A one-dimensional mixture of three Bose gases and one Fermi gas with contact repulsion

Spinless particles fill an infinite line, with ħ = 1, total density 1 and pair potentials λc δ(x − x′). We bound the ground-state energy per particle, E, at λ = 0.02, 0.1, 0.5 and 10.

Species | Density | Mass | c with A | c with B | c with C | c with D
A (boson) | 0.2 | 1 | 2 | 2 | 2 | 2
B (boson) | 0.2 | 4 | 2 | 4 | 2 | 2
C (boson) | 0.1 | 1 | 2 | 2 | 4 | 4
D (fermion) | 0.5 | 5 | 2 | 2 | 4 | –

Bounds on E and e(γ) are rounded outwards (lower ones down, upper ones up). Gaps come from the printed numbers.

A Lieb–Liniger gas of density n, inverse mass μ and coupling g has the energy density μn³e(γ)/2, with γ = g/(μn). Here e rises from γ at weak coupling to π²/3, and is enclosed from its integral equation, at the unrounded γ. The lowest state of any symmetry is bosonic, so this is a lower bound for any set of species that share μ and g. Split H into such pieces, where the μ's of those that hold a species add to at most its 1/mass, and the g's of those that hold a pair to at most its λc. The pieces' energies add to a lower bound. Like fermions never meet, so their coupling counts as ∞.

λ | Piece | n | μ | g | γ | e(γ) ≥ | Energy
0.02 | ABCD | 1 | 0.017 | 0.04 | 2.35 | 1.166 | 0.00991
0.02 | CD | 0.6 | 0.0048 | 0.04 | 13.9 | 2.526 | 0.00131
0.02 | B | 0.2 | 0.233 | 0.04 | 0.858 | 0.5677 | 0.00053
0.02 | D | 0.5 | 0.1782 | ∞ | ∞ | 3.289 | 0.03663
So E ≥ 0.0483.
0.1 | ABCD | 1 | 0.086 | 0.2 | 2.33 | 1.158 | 0.0498
0.1 | CD | 0.6 | 0.024 | 0.2 | 13.9 | 2.526 | 0.0065
0.1 | B | 0.2 | 0.164 | 0.2 | 6.10 | 1.931 | 0.0013
0.1 | D | 0.5 | 0.09 | ∞ | ∞ | 3.289 | 0.0185
So E ≥ 0.076.
0.5 | ABCD | 1 | 0.2 | 1 | 5.00 | 1.768 | 0.1768
0.5 | B | 0.2 | 0.05 | 1 | 100 | 3.162 | 0.0006
0.5 | C | 0.1 | 0.8 | 1 | 12.5 | 2.461 | 0.0010
So E ≥ 0.178. Unused coupling: CD 1.
10 | ABCD | 1 | 0.2 | 15 | 75.0 | 3.121 | 0.3121
10 | ABC | 0.5 | 0.05 | 0.9 | 36.0 | 2.953 | 0.0092
10 | AC | 0.3 | 0.75 | 4.1 | 18.2 | 2.677 | 0.0271
So E ≥ 0.348. Unused coupling: AB 4.1, AD 5, BB 24.1, BC 4.1, BD 5, CC 20, CD 25.

From above, a group of species shares one Lieb–Liniger wavefunction, with μ averaged over its particles and g over its pairs. Groups that overlap are independent, and add the mean field λc n n′ for each two of their species. Separate domains divide the line; n is then the density inside one, and its energy is weighted by its share.

λ | Group | Domain (share) | n | μ | g | γ | e(γ) ≤ | Energy
0.02 | AC | 1 (1) | 0.3 | 1 | 2/45 | 0.148 | 0.1254 | 0.00169
0.02 | B | 1 (1) | 0.2 | 0.25 | 0.08 | 1.60 | 0.9024 | 0.00090
0.02 | D | 1 (1) | 0.5 | 0.2 | ∞ | ∞ | 3.290 | 0.04113
Mean field adds 0.01440, so E ≤ 0.0582.
0.1 | ABC | 1 (1) | 0.5 | 0.7 | 0.24 | 0.686 | 0.4749 | 0.0208
0.1 | D | 1 (1) | 0.5 | 0.2 | ∞ | ∞ | 3.290 | 0.0411
Mean field adds 0.0600, so E ≤ 0.122.
0.5 | AC | 1 (0.27) | 10/9 | 1 | 10/9 | 1.00 | 0.6393 | 0.1184
0.5 | B | 2 (0.19) | 20/19 | 0.25 | 2 | 7.60 | 2.107 | 0.0584
0.5 | D | 3 (0.54) | 25/27 | 0.2 | ∞ | ∞ | 3.290 | 0.1410
So E ≤ 0.318.
10 | AC | 1 (0.4) | 0.75 | 1 | 200/9 | 29.6 | 2.889 | 0.2438
10 | B | 2 (0.18) | 10/9 | 0.25 | 40 | 144 | 3.201 | 0.0988
10 | D | 3 (0.42) | 25/21 | 0.2 | ∞ | ∞ | 3.290 | 0.2331
So E ≤ 0.576.

Method | λ = 0.02 | λ = 0.1 | λ = 0.5 | λ = 10
E ≥, pieces of one species (0.03 s per λ) | 0.0429 | 0.046 | 0.052 | 0.058
E ≥, pieces of up to two species (0.09 s) | 0.0453 | 0.058 | 0.097 | 0.154
E ≥, pieces of up to three species (0.1 s) | 0.0470 | 0.067 | 0.138 | 0.265
E ≥, pieces of up to four species (0.2 s) | 0.0483 | 0.076 | 0.178 | 0.348
E ≤, all independent | 0.0582 | 0.123 | 0.433 | 7.659
E ≤, one group | 0.7403 | 0.741 | 0.741 | 0.741
E ≤, all apart | 0.0992 | 0.179 | 0.329 | 0.579
E ≤, best grouping | 0.0582 | 0.122 | 0.318 | 0.576
best gap/upper bound | 17% | 38% | 44% | 40%